Delsarte–Yudin bounds for 40 particles on the sphere S⁵ with the dome-shaped repulsion max(0, 1 − (r/1.7)²)²

N = 40 classical particles lie on the unit sphere in ℝ⁶, and r is the chord between two. The energy E sums max(0, 1 − (r/1.7)²)² over all 780 pairs, and E₀ is its minimum. Particles may coincide.

Bounds are rounded outwards (lower ones down, upper ones up). Gaps and the slack on the trial come from the printed bounds, and shares of the slack are rounded so that they add up.

Write max(0, 1 − (r/1.7)²)² as f(t), with t = x·y = 1 − r²/2. The zonal polynomials of S⁵ are P₁ = t, P₂ = (6t² − 1)/5, P₃ = (8t³ − 3t)/5, P₄ = (80t⁴ − 48t² + 3)/35, P₅ = (24t⁵ − 20t³ + 3t)/7, … By the addition theorem, each structure factor S_k = 1 + (1/20) Σ_pairs P_k(t) is a sum of squares. For h = Σ c_k P_k,
E = 800 c₀ − 20 h(1) + Σ_pairs (f − h) + 20 Σ_(k≥1) c_k S_k,
so E₀ ≥ 800 c₀ − 20 h(1) if h ≤ f and c₁, c₂, … ≥ 0. Numerically f = 0.171 + 0.442 P₁ + 0.365 P₂ + 0.0478 P₃ − 0.0447 P₄ + 0.0234 P₅ + 0.00296 P₆ + … The negative P₄ term rules out h = f.

Linear programs find h, and interval arithmetic proves h ≤ f. The dual optimum (uncertified) gives a particle w partners at each contact point t, and its first negative S_k shows the least degree worth trying next.
degree | t (w) with w ≥ 0.01 | f(t) | lower bound | next S_k ≤ −0.002 (k ≤ 14) | seconds
1 | −0.026 (39) | 0.084 | 65.6 | S₂ = −6.8 | 0.03
2 | −1 (5.2), 0.123 (33.8) | 0, 0.155 | 104.51 | S₃ = −6.5 | 0.04
3 | −1 (3.3), 0 (33.3), 1 (2.3) | 0, 0.095, 1 | 109.892 | – | 0.04

The best of 300 descents puts the particles on 12 sites, to within r = 0.02: 4 sites holding 4 and 8 sites holding 3. Pairs of sites lie at t = −0.996 (×6), −0.046 (×6), −0.021 (×16), −0.002 (×12), 0.002 (×4), 0.024 (×16), 0.054 (×6). Its S_k start 0.0046, 0.042, 0.22, 9.4, 0.16, 5.0. Its verified energy gives 109.892 ≤ E₀ ≤ 110.494. Random positions average 133.60, so the correlation energy (the amount that the upper bound saves) is 23.11. Relative to the correlation energy, the gap is 194% at degree 1, 26% at 2 and 2.6% at 3.

A short certificate is exactly
h = 0.16235 + 0.4539 P₁ + 0.3376 P₂ + 0.0461 P₃,
with h ≤ f proved on 12 subintervals. It has h(1) = 0.99995 against f(1) = 1, so E₀ ≥ 109.881. Its slack on the trial is 0.613. From unrounded values, the S_k supply 85.2% of that, including S₁ (6.8%), S₂ (45.8%) and S₃ (32.6%). The table shares out the rest, assigning the trial's pairs to the nearest local minimum of f − h.
t | P₁, P₂, P₃ | f | h | pairs | share of slack
−1 | −1, 1, −1 | 0 | −0.00005 | 66 | 7.2%
0 | 0, −0.2, 0 | 0.09484 | 0.09483 | 666 | 7.2%
1 | 1, 1, 1 | 1.00000 | 0.99995 | 48 | 0.4%

The same h gives E₀ ≥ 0.081175N² − 0.499975N for every N.
N | lower | trial's sites × occupancy | upper
38 | 98.217 | 2×4 + 10×3 | 98.672
39 | 103.968 | 3×4 + 9×3 | 104.537
40 | 109.881 | 4×4 + 8×3 | 110.494
41 | 115.956 | 5×4 + 7×3 | 116.542
42 | 122.193 | 6×4 + 6×3 | 122.683

Must particles come close? If all pairs have r ≥ r₀, h ≤ f is only needed there, and degree 14 gives E ≥ 110.113 for r₀ = 0.2, E ≥ 110.390 for r₀ = 0.3 and E ≥ 110.779 for r₀ = 0.4. The last exceeds the upper bound, so every ground state has a pair with r < 0.4.